Contact forces on a line: energy bounds for AAB, AAC and AABC with masses 3 : 1 : 3

Particles on a continuous line, at zero total momentum, have H = Σpᵢ²/2mᵢ − Σgᵢⱼ δ(xᵢ − xⱼ), with ħ = 1, masses m_A = 3, m_B = 1 and m_C = 3, and couplings g_AA = 1, g_AB = 3, g_AC = 2 and g_BC = 2. Like particles are bosons. Bound the bottom E of the spectrum of AAB, AAC and AABC, and test its stability.

Bounds given as decimals are rounded outwards (lower ones down, upper ones up), and decimal values of ε down. Percentages come from the printed numbers.

Pairs. If the kinetic energy is shared out as Σaᵢⱼpᵢⱼ², with pᵢⱼ conjugate to xᵢ − xⱼ, each attractive pair contributes at least −g²/4a. With μ the reduced mass, the naive a = 1/[2μ(N − 1)], for N particles, drops the pairs' overall motion, and Hall and Post's a = (mᵢ + mⱼ)/(2μΣm) does not. Their optimized version also mixes spectators' momenta into each pᵢⱼ (particles are numbered alphabetically). Percentages are gaps to the best upper bound, relative to its size.
For AAB, the attractive pairs AA and AB get a = (1/6, 1/3) and E ≥ −3/2 + 2 × (−27/4) = −15 (52%), or a = (2/7, 8/21) and E ≥ −7/8 + 2 × (−189/32) = −203/16 (29%). With p₁₂ = (p₁ − p₂)/2 and p₁₃ = (p₁ − p₃)/2 + (1/16)p₂, the shares can be a = (0.15040, 0.47786), rounded down, and E ≥ −11.080 (12%).
For AAC, the attractive pairs AA and AC get a = (1/6, 1/6) and E ≥ −3/2 + 2 × (−6) = −27/2 (57%), or a = (2/9, 2/9) and E ≥ −9/8 + 2 × (−9/2) = −81/8 (18%). With p₁₂ = (p₁ − p₂)/2 and p₁₃ = (p₁ − p₃)/2 − (1/9)p₂, the shares can be a = (0.1397, 0.2592), rounded down, and E ≥ −9.506 (11%).
For AABC, the attractive pairs AA, AB, AC and BC get a = (1/9, 2/9, 1/9, 2/9) and E ≥ −9/4 + 2 × (−81/8) + 2 × (−9) − 9/2 = −45 (84%), or a = (1/5, 4/15, 1/5, 4/15) and E ≥ −5/4 + 2 × (−135/16) + 2 × (−5) − 15/4 = −255/8 (30%). With p₁₂ = (p₁ − p₂)/2, p₁₃ = (p₁ − p₃)/2 + (9/76)p₂ + (13/76)p₄, p₁₄ = (p₁ − p₄)/2 − (3/52)p₂ + (1/52)p₃ and p₃₄ = (p₃ − p₄)/2 − (2/13)(p₁ + p₂), the shares can be a = (0.10574, 0.35483, 0.19975, 0.23939), rounded down, and E ≥ −29.24 (19%).

Orderings. Cut space into the orderings of the particles, and split each contact's g into shares y and y′ for the two orderings that meet there. In one ordering, give the particles numbers u that step up by y from left to right. Completing the squares |∂ᵢΨ + 2mᵢuᵢΨ|², with Σmu shifted to 0, absorbs those shares and leaves the energy ε = −2[Σmu² − (Σmu)²/Σm], so E ≥ min ε. One choice is y = g/2. Another is Barta's, 2mᵢuᵢ = −∂ᵢ ln ψ for ψ = exp(−Σκᵢⱼ|xᵢ − xⱼ|) with κ = μg, and then ε is ψ's local energy. Mirror images are counted together.
For AAB, κ = 3/2 (AA) and 9/4 (AB).
ordering | ε for y = g/2 | 2mu from ψ | its ε
AAB | −6 | −15/4, −3/4, 9/2 | −201/16
ABA | −27 | −15/4, 0, 15/4 | −75/16
Halving is limited by ABA, where u = (0, 3/2, 3) and E ≥ −2[117/4 − (21/2)²/7] = −27 (174%). Barta's choice is limited by AAB, and gives E ≥ −201/16 (27%).
For AAC, κ = 3/2 (AA) and 3 (AC).
ordering | ε for y = g/2 | 2mu from ψ | its ε
AAC | −7 | −9/2, −3/2, 6 | −39/4
ACA | −12 | −9/2, 0, 9/2 | −27/4
Halving is limited by ACA, where u = (0, 1, 2) and E ≥ −2[15 − 9²/9] = −12 (40%). Barta's choice is limited by AAC, and gives E ≥ −39/4 (14%).
For AABC, κ = 3/2 (AA), 9/4 (AB), 3 (AC) and 3/2 (BC).
ordering | ε for y = g/2 | 2mu from ψ | its ε
AABC | −129/4 | −27/4, −15/4, 3, 15/2 | −381/16
AACB | −261/20 | −27/4, −15/4, 9/2, 6 | −501/16
ABAC | −213/4 | −27/4, −3/2, 3/4, 15/2 | −291/16
ABCA | −789/20 | −27/4, −3/2, 3/2, 27/4 | −267/16
ACAB | −93/4 | −27/4, −3/2, 9/4, 6 | −429/16
BAAC | −309/20 | −6, −9/4, 3/4, 15/2 | −453/16
Halving is limited by ABAC, where u = (0, 3/2, 3, 4) and E ≥ −2[309/4 − (45/2)²/10] = −213/4 (117%). Barta's choice is limited by AACB, and gives E ≥ −501/16 (28%).

Best shares. Maximizing min ε, with y + y′ ≥ g at each contact, is a convex problem, whose solution is rounded here. The last column compares its multipliers with the orderings' probabilities in the best one-term trial state, each rounded so that they add up to 1. For AAB:
ordering | y | ε | probability
AAB | 0.5, 2.08 | −10.057 | 0.733 / 0.667
ABA | 0.92, 0.92 | −10.157 | 0.267 / 0.333
So E ≥ −10.157, and with six decimals in y, E ≥ −10.084 (2.3%, 0.07 s).
For AAC:
ordering | y | ε | probability
AAC | 0.5, 1.153 | −8.624 | 0.644 / 0.618
ACA | 0.847, 0.847 | −8.609 | 0.356 / 0.382
So E ≥ −8.624, and with six decimals in y, E ≥ −8.619 (0.40%, 0.01 s).
For AABC:
ordering | y | ε | probability
AABC | 0.5, 1.917, 0.088 | −24.70 | 0.123 / 0.127
AACB | 0.5, 1.234, 1.912 | −24.72 | 0.193 / 0.177
ABAC | 0.662, 1.083, 1.018 | −24.71 | 0.132 / 0.146
ABCA | 0.792, 1, 0.982 | −24.71 | 0.133 / 0.153
ACAB | 0.897, 0.766, 2.208 | −24.71 | 0.214 / 0.204
BAAC | 2.338, 0.5, 1.103 | −24.70 | 0.205 / 0.193
So E ≥ −24.72, and with six decimals in y, E ≥ −24.71 (0.82%, 0.04 s).

Upper bounds. The state exp(−Σ c × gap between neighbours) is continuous if each rate c depends only on the two groups that the gap separates, and an ordering then has weight Π1/c, as does its mirror image.
For AAB, ψ has c = 15/4 (A|AB) and 9/2 (B|AA), and the weighted mean of its ε gives E ≤ −615/64. Rates (4.2, 4.2) give −9.800, and a sum of six such terms gives −9.861 (0.4 s).
For AAC, ψ has c = 9/2 (A|AC) and 6 (C|AA), and the weighted mean of its ε gives E ≤ −171/20. Rates (4.7, 5.8) give −8.575, and a sum of six such terms gives −8.585 (0.3 s).
For AABC, ψ has c = 27/4 (A|ABC), 6 (B|AAC), 15/2 (C|AAB), 21/2 (AA|BC) and 33/4 (AB|AC), and the weighted mean of its ε gives E ≤ −24.23. Rates (7.3, 5.5, 7.7, 10, 8.7) give −24.43, and a sum of six such terms gives −24.51 (1.6 s).

Result. The same method bounds the fragments, whose energies are the break-up thresholds. For AAB, −10.084 ≤ E ≤ −9.861. The thresholds obey E(AB) ≥ −27/8 and E(AA) ≥ −3/4, so AAB is stable by at least 6.4. For AAC, −8.619 ≤ E ≤ −8.585. The thresholds obey E(AC) ≥ −3 and E(AA) ≥ −3/4, so AAC is stable by at least 5.5. For AABC, −24.71 ≤ E ≤ −24.51. The thresholds obey E(ABC) ≥ −10.44, E(AAB) ≥ −10.09, E(AAC) ≥ −8.62 and E(AC) + E(AB) ≥ −6.38, and the rest are no lower than the last, so AABC is stable by at least 14.